Lattice gas on the strained honeycomb lattice, with a hard core, V₂, V₃ and V₄′

The infinite strained honeycomb lattice has sites (0,0), (0,2), repeated with periods (1,3) and (−1,3), with metric R² = 4x² + y². Each site has an occupation n = 0 or 1, and H = Σ V nᵢnⱼ, counting each pair once, with couplings labelled by symmetry class. No two particles may form a pair of class 1.

class | R² | example | pairs per site
1 | 4 | (0,0) to (0,2) | 1/2
2 | 5 | (1,−1) to (0,0) | 1
3 | 13 | (0,0) to (1,3) | 2
4′ | 16 | (0,−4) to (0,0) | 1/2

Bound the least energy per site E₀ at each density θ from 0 to close packing, for (V₂, V₃, V₄′) = (8, 2, −1), (2, 1, −1), (4, 2, 1) and (3, 2, 1).

With spatial averages θ = ⟨n⟩ and P = ⟨nᵢnⱼ⟩, the energy per site is E = V₂P₂ + 2V₃P₃ + (1/2)V₄′P₄′. An inequality that holds in every state of a small cluster can be averaged over all the cluster's symmetry images. That makes it a linear constraint on these moments in any configuration, periodic or not. Below, a, b, c, … are the values on a cluster's sites, in order, and brackets give the classes of their pairs. Coexisting domains of two structures attain the chord between their points (θ, E). Kanamori's method proves a chord to be E₀ by writing E minus the chord as a sum of nonnegative terms.

For (8, 2, −1), E = 8P₂ + 4P₃ − (1/2)P₄′. A search of periodic cells suggests these structures, with moments (θ, P₂, P₃, P₄′):
I: the empty lattice; (0, 0, 0, 0); E = 0
II: particles only where y ≡ 0, 5 mod 9 (6-site cell); (1/3, 0, 0, 1/3); E = −1/6
III: particles only where y ≡ 0 mod 3 (2-site cell); (1/2, 0, 1/2, 0); E = 2

On the triangle a (1,−1), b (0,0), c (1,3) [ab in class 2; bc in 3; ac in 4′], the integer N = a+b−c has ⟨N⟩ = θ and ⟨N²⟩ = 3θ + 2P₂ − 2P₃ − 2P₄′, so N(N−1) ≥ 0 gives L₁ = θ + P₂ − P₃ − P₄′ ≥ 0.
Chord I–II is exact, as E + (1/2)θ = (1/2)L₁ + (15/2)P₂ + (9/2)P₃ ≥ 0.
On the triangle a (1,−1), b (0,0), c (0,2) [bc excluded; ab in 2; ac in 3], (a+b+c−1)(a+b+c−2) ≥ 0 gives L₂ = 1 − 3θ + P₂ + P₃ ≥ 0.
Chord II–III is exact, as E − (13θ − 9/2) = (1/2)L₁ + (9/2)L₂ + 3P₂ ≥ 0.
On (0,0), (0,2) [excluded], L₃ = ⟨(1−a)(1−b)⟩ = 1 − 2θ ≥ 0.
Also 1/2 − θ = (1/2)L₃, so III is close-packed.

So at chemical potential μ the ground state has θ = 1/3 for −1/2 < μ < 13. A linear program at fixed θ also bounds E₀, starting from the range that the one-site moment leaves each term alone (Fréchet's inequalities). The table gives its bound at the θ of II and III as larger clusters are admitted, and the worst gap there, relative to |E| = 2 of III.

θ | 1/3 | 1/2 | gap
each term alone (Fréchet) | −1/6 | −1/4 | 113%
plus L on ≤ 2 sites | −1/6 | −1/4 | 113%
plus L on ≤ 3 sites | −1/6 | 2 | 0

For (2, 1, −1), E = 2P₂ + 2P₃ − (1/2)P₄′. The candidates are:
I: θ = 0, E = 0
II: θ = 1/3, E = −1/6
IV: particles only where x + y ≡ 0 mod 4 (4-site cell); (1/2, 1/4, 1/4, 1/2); E = 3/4

Chord I–II is exact, as E + (1/2)θ = (1/2)L₁ + (3/2)P₂ + (5/2)P₃ ≥ 0.
On (0,−4), (0,0) [in class 4′], L₄ = ⟨a(1−b)⟩ = θ − P₄′ ≥ 0.
Chord II–IV is exact, as E − ((11/2)θ − 2) = 2L₂ + (1/2)L₄ ≥ 0.
So θ = 1/3 for −1/2 < μ < 11/2. At θ = 1/2 the linear program's bound, with Fréchet's inequalities always kept, drops from 3/4 to −1/4 without L₂. No other single L matters there.

For (4, 2, 1), E = 4P₂ + 4P₃ + (1/2)P₄′. The candidates are:
I: θ = 0, E = 0
V: particles only where y ≡ 0 mod 6 (4-site cell); (1/4, 0, 0, 0); E = 0
II: θ = 1/3, E = 1/6
III: θ = 1/2, E = 2

Chord I–V is exact, as E = 4P₂ + 4P₃ + (1/2)P₄′ ≥ 0.
On a (1,−1), b (0,0), c (0,2), d (1,3) [bc excluded; ab, cd in 2; ac, bd in 3; ad in 4′], N = a+b+c+d has ⟨N⟩ = 4θ and ⟨N²⟩ = 4θ + 4P₂ + 4P₃ + 2P₄′, so (N−1)(N−2) ≥ 0 gives L₅ = 1 − 4θ + 2P₂ + 2P₃ + P₄′ ≥ 0.
Chord V–II is exact, as E − (2θ − 1/2) = (1/2)L₅ + 3P₂ + 3P₃ ≥ 0.
Chord II–III is exact, as E − (11θ − 7/2) = 3L₂ + (1/2)L₅ ≥ 0.
So θ = 1/4 for 0 < μ < 2 and θ = 1/3 for 2 < μ < 11. At θ = 1/2 the linear program's bound drops from 2 to 5/4 without L₂. No other single L matters there.

For (3, 2, 1), E = 3P₂ + 4P₃ + (1/2)P₄′. The candidates are:
I: θ = 0, E = 0
V: θ = 1/4, E = 0
II: θ = 1/3, E = 1/6
VI: particles only where y ≡ 0, 5 mod 6 (4-site cell); (1/2, 1/2, 0, 0); E = 3/2

Chord I–V is exact, as E = 3P₂ + 4P₃ + (1/2)P₄′ ≥ 0.
Chord V–II is exact, as E − (2θ − 1/2) = (1/2)L₅ + 2P₂ + 3P₃ ≥ 0.
Chord II–VI is exact, as E − (8θ − 5/2) = 2L₂ + (1/2)L₅ + P₃ ≥ 0.
So θ = 1/4 for 0 < μ < 2 and θ = 1/3 for 2 < μ < 8. At θ = 1/2 the linear program's bound drops from 3/2 to 1 without L₂. No other single L matters there.

The searches whose results were kept took 0.3 s.